Temple and Schur bounds for Fe₃ as a sulfide-bridged linear trimer

Sites 1, 3 are Fe²⁺ (s = 2); site 2 is Fe³⁺ (s = 5/2). H = Σ J Sᵢ·Sⱼ over 3 bonds (model values, cm⁻¹):
J = 180 on 1–2
J = 150 on 2–3
J = 40 on 1–3
Bound E(S), the lowest energy of total spin S, and find the ground state's spin.

Bounds are rounded outwards (lower ones down, upper ones up), and the squared elements w and the terms of Schur's sum are rounded up. Errors and differences come from the printed numbers.

With S(…) summing spins, H is H₀ = 40 S₁·S₃ + 150 S(1,3)·S₂ plus V = 30 S₁·S₂. If S(1,3) has spin a, H₀ has Kambe's levels ε = −55 a(a+1) + 75 S(S+1) − 896.25. Also 30 S₁·S₂ ≥ −30×2×(5/2 + 1) = −210.

By Weyl, a sector's nth level is at least its nth ε − 210; ρ is this bound for n = 2. Its first Kambe state has ⟨H⟩ = η ≥ E, where each bond of V adds J × projection factors × the dot product of the groups it joins. V's squared elements w to other states follow from 6j symbols, and only nonzero ones are listed. Temple gives E ≥ η − Σw/(ρ − η) if η < ρ. The Schur complement gives E ≥ L if L < ρ and Σ w/(ε − 210 − L) ≤ η − L.

S = 3/2, 4 multiplets: a = 4 at ε = −1715, 3 at −1275, 2 at −945, 1 at −725.
  η = −1715 + 30×(1/2)×(−25/2) = −1902.5, and ρ = −1485.
  To a = 3 at −1275: w = 30²×135/112 < 1085
  Temple: E ≥ −1902.5 − 1085/417.5 ≥ −1905.10.
  Schur: L = −1905.09 works, as 1085/420.09 ≤ 2.583 ≤ 2.59.

S = 1/2, 2 multiplets: a = 3 at ε = −1500, 2 at −1170.
  η = −1500 + 30×(1/2)×(−10) = −1650, and ρ = −1380.
  To a = 2 at −1170: w = 30²×1 = 900
  Temple: E ≥ −1650 − 900/270 ≥ −1653.34.
  Schur: L = −1653.3 works, as 900/273.3 ≤ 3.294 ≤ 3.3.

Diagonalization certifies −1904.67659 ≤ E(3/2) ≤ −1904.67658. Errors from that upper end, relative to η − E ≈ −1902.5 + 1904.67658 = 2.17658, with Schur and Ritz keeping the lowest Kambe states exactly:
  Weyl: ≥ −1925 (934%)
  Temple: ≥ −1905.10 (19%)
  1 state: ≥ −1905.09 (19%), ≤ −1902.5 (100%)
  2 states: ≥ −1904.6793 (0.12%), ≤ −1904.660 (0.76%)
  3 states: ≥ −1904.67660 (<0.01%), ≤ −1904.67650 (<0.01%)
Second-order perturbation theory, −1902.5 − 1085/440 ≈ −1904.97, is too low by 13% of η − E.

For other spins Weyl gives E(5/2) ≥ −1550 from a = 4, E(7/2) ≥ −1025 from a = 4, E(9/2) ≥ −350 from a = 4, and no less for the rest. So S = 3/2 is lowest, by between −1653.3 + 1904.67658 = 251.37658 and −1650 + 1904.67659 = 254.67659 cm⁻¹.